Raising a lower bound with many small moment matrices: one C–N σ bond and one lone pair of nitromethane with its C–N bond stretched to 1.70 Å

Nitromethane (CH₃NO₂, SMILES C[N+](=O)[O-], with its heavy atoms numbered from the left), with its C–N bond stretched from 1.47 to 1.70 Å. We keep 4 electrons in 3 localized RHF/6-31G* orbitals, and freeze the other 28. Filled in the mean field: 1 = σ(C–N), 2 = p(O4). Empty: 3 = σ*(C–N).

Let a_p and b_p remove an up and a down electron from orbital p, and E_pq = a_p†a_q + b_p†b_q. Then H = Σ h_pq E_pq + ½ Σ (pq|rs) (E_pq E_rs − δ_qr E_ps) is defined by these rounded integrals, with h_pq = h_qp and (pq|rs) = (qp|rs) = (rs|pq). Any others are set to zero. That can drop small repulsion integrals, apart from their mean field, which we add to h. With that and the rounding, this H is only a model of the active space. Energies are in millihartree.
h11 = −2240, h22 = −1938, h33 = −1330, h12 = 110, h13 = 223, h23 = 22
(11|11) = 725, (11|22) = 327, (11|33) = 594, (22|22) = 758, (22|33) = 299, (33|33) = 582
(12|12) = 6, (13|13) = 158, (23|23) = 16
(11|12) = 3, (11|13) = −110, (11|23) = 31, (22|12) = −24, (22|13) = −55, (22|23) = −66, (33|12) = 11, (33|13) = −10, (33|23) = 36
(12|13) = 17, (12|23) = 4, (13|23) = 11

E₀ is the lowest energy of this finite-basis H for 4 electrons with total spin 0. ⟨H⟩ is linear in the moments γ_pq = ⟨E_pq⟩ and Γ(pq|rs) = ⟨E_pq E_rs⟩ − δ_qr γ_ps, the spin-free one- and two-electron reduced density matrices (RDMs). As H is real, we can take the state to be real, with γ_pq = γ_qp and Γ(pq|rs) = Γ(rs|pq) = Γ(qp|sr). Minimizing ⟨H⟩ over all values of the moments that meet a chosen set of necessary conditions is a semidefinite program, and gives a lower bound (the variational 2-RDM method, or bootstrap).

Our operators are the excitations E_pq, the triplet excitations M_pq = √6 b_p†a_q, the singlet pairs S_pq = b_q a_p + b_p a_q, the triplet pairs T_pq = √6 a_q a_p, the hole pairs S† and T†, and c_p = √2 a_p and c†. The square roots only clear fractions. Averaging a state over all directions of its spin leaves γ and Γ unchanged, so we always do so, for trial states too. Then γ and Γ determine the averages of our operators' products. Normal ordering gives
⟨E_pq†E_rs⟩ = δ_pr γ_qs + Γ(qp|rs)
⟨M_pq†M_rs⟩ = 3δ_pr γ_qs − Γ(qp|rs) − 2Γ(qs|rp)
⟨S_pq†S_rs⟩ = Γ(pr|qs) + Γ(ps|qr)
For holes, add 2δ_pq w_rs + 2δ_rs w_pq − δ_ps w_rq − δ_rq w_ps to each Γ(pq|rs), where w = δ − γ.

The N-representability conditions that we impose are:
- Sum rules, two for the number of electrons and one for the total spin: R = Σ γ_pp − 4, R_pq = Σ_r Γ(pq|rr) − 3γ_pq and V_pq = Σ_r Γ(pr|rq) are zero.
- Box bounds: 0 ≤ γ_pp ≤ 2, 0 ≤ Γ(pp|qq) ≤ 4, and any other γ is within ±1 and Γ within ±2.
- ⟨A†A⟩ ≥ 0 for each single operator A above.
- The square O†O has ⟨O†O⟩ ≥ 0 for every real combination O of the operators in a chosen basis, so that their moment matrix ⟨A†B⟩ is positive semidefinite. It has a block for each type of operator, and the constant 1 counts as type E. Complete blocks give the P (S, T), Q (S†, T†) and G (E, M) conditions. With only two holes, Q alone would already be exact.

This H is small enough to diagonalize, so we do that first. To make a trial state, we take the main kets of the exact lowest state, and optimize and round their amplitudes. This trial state, which we don't normalize, gives an upper bound. In its kets, pq creates the singlet pair a_p†b_q† + a_q†b_p†, and pp creates a_p†b_p†.
ψ = 200|11 22⟩ − 21|22 33⟩ + 3|12 33⟩ + 3|13 22⟩ − 2|11 33⟩
Its energy is U ≈ −5594.123, and its correlation energy, counted from its first ket, is 17.1. The orbitals hold 1.98, 2.00 and 0.02 electrons. By the gap we mean U minus the lower bound, and by a gain or loss a rise or fall of the lower bound. We also solve with complete blocks beforehand, and use that bound and E₀ to judge our progress and decide when to stop.

We start with an empty basis. The bound is then −7406.

Small matrices are cheaper than large ones, so instead of enlarging that basis we now choose small sets of operators of one type, and require each set's own moment matrix to be positive semidefinite. Sets may overlap. A step can start a new set, extend one, or merge two, and its cost is the number of new entries below the diagonal. At each step we look for moves that would rule out the current minimizer, and shortlist them by cheap estimates that use ψ. We try each candidate by solving again, and keep the one that gains most for its cost. Those that we show or work through are picked afterwards: the best of each sort of move, and a random sample of the others. Choices are made before rounding, and ties or very near ties are broken arbitrarily. Gains, losses and computed bounds follow from the rounded gaps, so a very small gain or loss shows as zero. Moments, matrix entries, weights and other diagnostics are each rounded from unrounded values, so they can disagree in the last digits, or show as zero when small. Numbers are computed in floating point unless they are called proved. Proved bounds are rounded outwards, and the windows between them come from the printed numbers, as do percentages. By the minimizer we mean the optimal moments, taken near their analytic centre if they aren't unique.

The dual solution is a certificate: it writes ⟨H⟩ as the bound plus nonnegative terms, such as weighted squares. A term's slack is its value in ψ, so the slacks add up to the gap and show where the bound, or ψ, falls short. In a tight certificate, an operator's square can therefore have a large weight only if the operator nearly annihilates ψ. A certificate's split into squares isn't unique, so squares that we quote in different places can come from different splits.

Step 1. The gap is 1812. We try 23 candidates, and show 4.
Terms with most slack, taking at most one from each block: 151(2 − Γ(22|23)) has 303; 158(2 + Γ(13|13)) has 283; 121(2 + Γ(13|33)) has 241.
candidate | a violated O | ⟨O†O⟩ | in ψ | cost | gain
start {E12, E33} | E12 + E33 | −4.0 | 0.06 | 1 | 188
start {M11, M21} | M11 − M21 | −12 | <0.1 | 1 | 108
start {M22, M23} | M22 + M23 | −16 | <0.1 | 1 | 514
start {M23, M33} | M23 − M33 | −12 | <0.1 | 1 | 106
We start {M22, M23}.

Step 2. The gap is 1298. We try 24 candidates, and show 5.
Terms with most slack: 158(2 + Γ(13|13)) has 283; 121(2 + Γ(13|33)) has 241; 92(2 + Γ(12|33)) has 183.
The minimizer has Γ(12|13) = −2 (0.00 in ψ; coefficient 34 in ⟨H⟩, counting every term with this moment), γ11 = 2, γ33 = 0, Γ(11|22) = 4, Γ(11|33) = 0, Γ(12|21) = −2 and Γ(13|31) = 0. For O = M13 − M21,
⟨O†O⟩ = [3γ33 − 2Γ(11|33) − Γ(13|31)] + [3γ11 − 2Γ(11|22) − Γ(12|21)] + 6Γ(12|13) = 0.00 + 0.00 − 12.00 = −12.00, against 0.1 in ψ.
candidate | a violated O | ⟨O†O⟩ | in ψ | cost | gain
start {M11, M13} | M11 + M13 | −16 | 0.1 | 1 | 313
start {M13, M21} | M13 − M21 | −12 | 0.1 | 1 | 68
start {M13, M23} | M13 − M23 | −6.0 | 0.05 | 1 | 92
start {M23, M33} | M23 + M33 | −12 | <0.1 | 1 | 46
start {S13†, S33†} | S13† + 0.5 S33† | −1.7 | 0.93 | 1 | 223
We start {M11, M13}.

Step 3. The gap is 985. We try 22 candidates, and show 8.
The off-diagonal moments that lower the minimizer's energy most, relative to ψ, are Γ(13|13) = −2 (−0.21 in ψ; coefficient 158 in ⟨H⟩), γ12 = −1 (0.00 in ψ; coefficient 220 in ⟨H⟩), Γ(13|22) = 2 (0.05 in ψ; coefficient −110 in ⟨H⟩) and Γ(11|23) = −2 (0.00 in ψ; coefficient 62 in ⟨H⟩).
The minimizer has Γ(13|13) = −2 (−0.21 in ψ; coefficient 158 in ⟨H⟩), γ11 = 2, γ33 = 0, Γ(11|33) = 0 and Γ(13|31) = 0. For O = M13 − 0.6 M31,
⟨O†O⟩ = [3γ33 − 2Γ(11|33) − Γ(13|31)] + 0.36[3γ11 − 2Γ(11|33) − Γ(13|31)] + 3.6Γ(13|13) = 0.00 + 2.16 − 7.20 = −5.04, against 1.5 in ψ.
candidate | a violated O | ⟨O†O⟩ | in ψ | cost | gain
add M31 to {M11, M13} | M13 − 0.6 M31 | −5.0 | 1.5 | 2 | 300
start {E12, E33} | E12 + E33 | −4.0 | 0.06 | 1 | 187
start {E13, E31} | E13 + 0.6 E31 | −1.7 | 0.49 | 1 | 287
start {M13, M21} | M13 − M21 | −12 | 0.1 | 1 | 68
start {M23, M33} | M23 + M33 | −12 | <0.1 | 1 | 46
start {S11†, S12†} | S11† + S12† | −4.0 | 0.06 | 1 | 54
start {S11†, S33†} | S11† + 0.6 S33† | −3.4 | 1.0 | 1 | 300
start {S12†, S23†} | S12† − S23† | −8.0 | <0.01 | 1 | 162
We start {S11†, S33†}.

Step 4. The gap is 685. We try 24 candidates, and show 6.
Terms with most slack: 92(2 + Γ(12|33)) has 183; 81(2 + Γ(13|33)) has 162; 54(2 + Γ(11|12)) has 108.
Off the diagonal, the energy is lowered most by γ12 = −1 (0.00 in ψ; coefficient 220 in ⟨H⟩), Γ(13|22) = 2 (0.05 in ψ; coefficient −110 in ⟨H⟩), Γ(11|23) = −2 (0.00 in ψ; coefficient 62 in ⟨H⟩) and Γ(12|31) = −2 (0.00 in ψ; coefficient 34 in ⟨H⟩).
candidate | a violated O | ⟨O†O⟩ | in ψ | cost | gain
add M13 to {M22, M23} | M13 + M22 | −12 | 0.1 | 2 | 253
start {E13, E33} | E13 + E33 | −3.9 | 0.06 | 1 | 159
start {E21, E33} | E21 + E33 | −4.0 | 0.03 | 1 | 187
start {M21, M22} | M21 + M22 | −12 | <0.1 | 1 | 108
start {S11†, S12†} | S11† + S12† | −4.0 | 0.06 | 1 | 54
start {T13, T23} | T13 + T23 | −5.9 | 0.05 | 1 | 118
We start {E21, E33}.

Step 5. The gap is 498. We try 23 candidates, and show 7.
The minimizer has Γ(13|33) = −2 (0.00 in ψ; coefficient −20 in ⟨H⟩), γ33 = 0.02, Γ(11|33) = 0.00, Γ(13|31) = 0.00 and Γ(33|33) = 0.02. For O = M13 − M33,
⟨O†O⟩ = [3γ33 − 2Γ(11|33) − Γ(13|31)] + [3γ33 − 3Γ(33|33)] + 6Γ(13|33) = 0.06 + 0.00 − 12.00 = −11.94, against less than 0.1 in ψ.
candidate | a violated O | ⟨O†O⟩ | in ψ | cost | gain
add E13 to {E21, E33} | E13 + E21 | −4.0 | 0.02 | 2 | 227
add M12 to {M11, M13} | M12 − M13 | −12 | 0.1 | 2 | 118
add M33 to {M11, M13} | M13 − M33 | −12 | <0.1 | 2 | 162
start {M11, M23} | M11 − M23 | −12 | <0.1 | 1 | 46
start {M13, M21} | M13 − M21 | −12 | 0.1 | 1 | 68
start {M13, M33} | M13 − M33 | −12 | <0.1 | 1 | 162
start {M23, M33} | M23 + M33 | −12 | <0.1 | 1 | 46
We start {M13, M33}.

Step 6. The gap is 336. We try 21 candidates, and show 6.
Terms with most slack: 54(2 + Γ(11|12)) has 108; 34(2 + Γ(12|13)) has 68.
Off the diagonal, the energy is lowered most by Γ(13|22) = 2 (0.05 in ψ; coefficient −110 in ⟨H⟩), Γ(11|13) = 1.00 (0.03 in ψ; coefficient −220 in ⟨H⟩) and γ12 = −0.67 (0.00 in ψ; coefficient 220 in ⟨H⟩).
The minimizer has Γ(11|12) = −2 (0.00 in ψ; coefficient 6 in ⟨H⟩), γ11 = 1.98, Γ(11|11) = 1.98, Γ(11|22) = 3.95 and Γ(12|21) = −1.98. For O = M11 − M21,
⟨O†O⟩ = [3γ11 − 3Γ(11|11)] + [3γ11 − 2Γ(11|22) − Γ(12|21)] + 6Γ(11|12) = 0.00 + 0.02 − 12.00 = −11.98, against less than 0.1 in ψ.
candidate | a violated O | ⟨O†O⟩ | in ψ | cost | gain
add M21 to {M11, M13} | M11 − M21 | −12 | <0.1 | 2 | 176
add S12† to {S11†, S33†} | S11† + S12† | −5.3 | 0.06 | 2 | 115
start {E11, E12, E23} | E12 + 0.9 E23 + 0.6 E11 | −7.5 | 1.4 | 3 | 109
start {M11, M21} | M11 − M21 | −12 | <0.1 | 1 | 108
start {M12, M31} | M12 − 0.6 M31 | −5.0 | 2.2 | 1 | 60
start {M23, M33} | M23 + M33 | −12 | <0.1 | 1 | 46
We start {M11, M21}.

Step 7. The gap is 228.2. We try 22 candidates, and show 6.
Slack in each block or other part of the certificate, leaving out any that rounds to zero: box bounds 228.
Terms with most slack: 34(2 + Γ(12|13)) has 68; 22(2 + Γ(13|23)) has 43.
Off the diagonal, the energy is lowered most by Γ(13|22) = 2 (0.05 in ψ; coefficient −110 in ⟨H⟩), Γ(11|13) = 1.00 (0.03 in ψ; coefficient −220 in ⟨H⟩) and γ12 = −0.67 (0.00 in ψ; coefficient 220 in ⟨H⟩).
The minimizer has Γ(12|13) = −2 (0.00 in ψ; coefficient 34 in ⟨H⟩), γ11 = 1.98, γ33 = 0.02, Γ(11|22) = 3.95, Γ(11|33) = 0.00, Γ(12|21) = −1.98 and Γ(13|31) = 0.00. For O = M13 − M21,
⟨O†O⟩ = [3γ33 − 2Γ(11|33) − Γ(13|31)] + [3γ11 − 2Γ(11|22) − Γ(12|21)] + 6Γ(12|13) = 0.06 + 0.02 − 12.00 = −11.92, against 0.1 in ψ.
candidate | a violated O | ⟨O†O⟩ | in ψ | cost | gain
merge {M11, M13} and {M11, M21} | M13 − M21 | −12 | 0.1 | 1 | 67.9
add M32 to {M11, M13} | M11 − 0.6 M32 | −5.1 | 2.1 | 2 | 85.2
add M13 to {M11, M21} | M13 − M21 | −12 | 0.1 | 2 | 67.9
start {E12, E31} | E12 + 0.6 E31 | −1.7 | 0.73 | 1 | 59.9
start {M11, M23} | M11 − M23 | −12 | <0.1 | 1 | 46.0
start {S11†, S23†} | S11† + S23† | −8.0 | 0.04 | 1 | 67.8
We merge {M11, M13} and {M11, M21}.

Step 8. The gap is 160.3. We try 24 candidates, and show 7.
Terms with most slack: 22(2 + Γ(13|23)) has 43; 16(2 + Γ(23|23)) has 32.
candidate | a violated O | ⟨O†O⟩ | in ψ | cost | gain
add M12 to {M13, M33} | M12 − M13 | −12 | 0.1 | 2 | 52.1
add M32 to {M11, M13, M21} | M11 + M21 − M32 | −18 | 5.9 | 3 | 100.6
start {E12, E13} | E12 + E13 | −4.0 | 0.05 | 1 | 45.4
start {M23, M31} | M23 − 0.6 M31 | −5.1 | 2.0 | 1 | 43.1
start {S12†, S13†} | S12† + S13† | −8.0 | <0.01 | 1 | 46.0
start {S12†, S13†, S22†} | S13† + 0.9 S12† + 0.9 S22† | −19 | <0.1 | 3 | 68.6
start {S13†, S22†} | S13† + S22† | −8.0 | <0.01 | 1 | 16.0
We start {S12†, S13†}.

Step 9. The gap is 114.3. We try 24 candidates, and show 8.
Slack by part: box bounds 114.
Terms with most slack: 22(2 + Γ(13|23)) has 43; 16(2 + Γ(23|23)) has 32.
candidate | a violated O | ⟨O†O⟩ | in ψ | cost | gain
add S12† to {S11†, S33†} | S12† + 0.6 S33† | −3.4 | 1.4 | 2 | 49.8
start {E13, E32} | E13 + 0.6 E32 | −1.7 | 0.70 | 1 | 39.0
start {M12, M21} | M12 − M21 | −12 | 0.1 | 1 | 11.9
start {M12, M22} | M12 − M22 | −12 | <0.1 | 1 | 6.6
start {M13, M32} | M13 − 0.6 M32 | −5.0 | 2.1 | 1 | 39.0
start {S12, S33} | S33 + 0.8 S12 | −5.1 | 1.2 | 1 | 40.5
start {S12†, S22†, S33†} | S12† + S22† + 0.8 S33† | −16 | 2.4 | 3 | 81.5
start {S12†, S33†} | S12† + 0.6 S33† | −3.4 | 1.4 | 1 | 43.1
We start {S12†, S33†}.

Step 10. The gap is 71.2. We try 21 candidates, and show 4.
Slack by part: box bounds 70, M 1.
candidate | a violated O | ⟨O†O⟩ | in ψ | cost | gain
add S22† to {S11†, S33†} | S11† + S22† | −8.0 | 0.05 | 2 | 43.8
start {E12, E21} | E12 + E21 | −4.0 | 0.03 | 1 | 12.0
start {S13, S22, S33} | S13 + S22 + S33 | −12 | 4.0 | 3 | 44.4
start {S22†, S33†} | S22† + 0.6 S33† | −3.4 | 1.4 | 1 | 31.8
We start {S22†, S33†}.

Step 11. The gap is 39.4. We try 20 candidates, and show 7.
Slack by part: box bounds 38.6, E 0.1, M 0.4, S† 0.3.
Terms with most slack: 8.0(2 + Γ(12|32)) has 16; 6.0(2 + Γ(12|12)) has 12; 3.3(2 + Γ(12|22)) has 7.
The minimizer has Γ(12|12) = −2 (0.00 in ψ; coefficient 6 in ⟨H⟩) and Γ(12|32) = −2 (0.00 in ψ; coefficient 8 in ⟨H⟩). For A = S22†, B = S11† and C = S13†,
⟨A†A⟩ = 4 − 4γ22 + 2Γ(22|22) = 0.00
⟨A†B⟩ = 2Γ(12|12) = −4, ⟨B†B⟩ = 4 − 4γ11 + 2Γ(11|11) = 0.05
⟨A†C⟩ = 2Γ(12|32) = −4, ⟨B†C⟩ = −2γ13 + 2Γ(11|13) = 0.01, ⟨C†C⟩ = 2 − γ11 − γ33 + Γ(11|33) + Γ(13|31) = 0
So O = A + 0.7B + 0.7C has ⟨O†O⟩ = −11, against less than 0.1 in ψ.
candidate | a violated O | ⟨O†O⟩ | in ψ | cost | gain
merge {S11†, S33†} and {S22†, S33†} | S11† + S22† | −8.0 | 0.05 | 1 | 12.0
add S22† to {S12†, S13†} | S13† + S22† | −8.0 | <0.01 | 2 | 22.6
start {E12, E23} | E12 + E23 | −4.0 | 0.02 | 1 | 15.9
start {M12, M21, M32} | M21 − 0.9 M12 − 0.6 M32 | −19 | 2.1 | 3 | 29.1
start {M21, M22} | M21 − M22 | −8.0 | <0.01 | 1 | 6.6
start {S11†, S13†, S22†} | S22† + 0.7 S11† + 0.7 S13† | −11 | <0.1 | 3 | 28.3
start {S13†, S22†} | S13† + S22† | −8.0 | <0.01 | 1 | 16.0
We start {S13†, S22†}.

Steps 12 to 17, showing only what we keep:
step | gap | choice | cost | gain
12 | 23.42 | merge {S11†, S33†} and {S22†, S33†} | 1 | 12.02
13 | 11.40 | start {M12, M22} | 1 | 6.64
14 | 4.76 | merge {S12†, S13†} and {S12†, S33†} | 1 | 2.01
15 | 2.754 | start {S23†, S33†} | 1 | 1.914
16 | 0.840 | start {S11†, S13†} | 1 | 0.370
17 | 0.470 | merge {S11†, S22†, S33†} and {S23†, S33†} | 2 | 0.333

We stop here, because the gap meets our target of 0.283. We did try 19 more candidates, which would have gained up to 0.107, but we leave them out. We end with 9 sets and 18 entries, for which the bound is −5594.260 and the gap is 0.137:
set | loss if removed
E21, E33 | 190.1
M22, M23 | 0.000
M13, M33 | 81.6
M11, M13, M21 | 114.7
M12, M22 | 6.65
S13†, S22† | 16.00
S12†, S13†, S33† | 68.3
S11†, S13† | 0.276
S11†, S22†, S23†, S33† | 345
Merging all the sets of each type would take 37 entries and leave a gap of 0.025.

Completing every block, which gives all of P, Q and G, would leave a gap of 0.025. Adding the T1 and T2 conditions as well, ⟨O†O + OO†⟩ ≥ 0 for every cubic O, would leave 0.025.

For a proof in whole numbers, we take the conditions that we chose, and leave out operators or split blocks wherever that loses little. We then search for whole numbers near their sum-of-squares certificate for 400⟨H⟩, by lattice reduction and simulated annealing, having found nothing good enough for 40⟨H⟩ or 100⟨H⟩. Each Gram matrix Z below is given by its lower triangle. It is positive semidefinite, since in Gaussian elimination every pivot is positive, and so Σ Z_AB ⟨A†B⟩ ≥ 0.

E21: 100427
E33: 19066 3623
Pivots: 100427, 3.3

M33: 28177
M13: −5333 1015
Pivots: 28177, 5.6

M21: 5359
M11: −3822 2849
M13: −1294 944 320
Pivots: 5359, 123, 3.9

M22: 986
M12: −222 51
Pivots: 986, 1.0

S22†: 1077
S13†: 800 1046
Pivots: 1077, 452

S12†: 141188
S13†: 2200 16651
S33†: 2200 200 36
Pivots: 141188, 16617, 0.07

S13†: 111511
S11†: −10384 990
Pivots: 111511, 23

S11†: 149535
S22†: 600 119137
S23†: 1459 −20600 9008
S33†: 15800 1600 −200 1691
Pivots: 149535, 119135, 5430, 0.30

Sum rules: −147259 R + 432 R11 − 29332 R12 − 44000 R13 + 20400 R23 + 110592 R33 − 147935 V11 + 8800 V12 + 3200 V13 − 85870 V22 + 9200 V23 + 83262 V33
Subtract the averages of all these from 400⟨H⟩. For example, these coefficients of 400⟨H⟩ split as follows:
γ12: 88000 = 87996 (sum rules) + 4 (remainder)
γ13: 178400 = 5664 (M) + 40736 (S†) + 132000 (sum rules)
Γ(11|13): −88000 = −5664 (M) − 41536 (S†) − 40800 (sum rules)
Γ(12|21): 2400 = 100427 (E) − 5410 (M) + 141188 (S†) − 233805 (sum rules)
Γ(13|13): 63200 = 63200 (S†)
Γ(13|22): −44000 = −44000 (sum rules)
Γ(13|23): 8800 = 8800 (S†)
Γ(23|32): 6400 = 9008 (S†) − 2608 (sum rules)
The remainder is −2237708 + 4γ12 + 38Γ(11|33) + 2Γ(13|33), which by the box bounds is at least −2237716.
So E₀ ≥ −2237716/400. The computed bound was −5594.260, so this shorter proof gives up 0.030.

With the trial state, we have proved −5594.290 ≤ E₀ ≤ −5594.122, a window of 0.168, or 1.0% of ψ's correlation energy. Our earlier diagonalization gave E₀ ≈ −5594.148, so the lower bound is off by 0.142 and the upper by 0.026.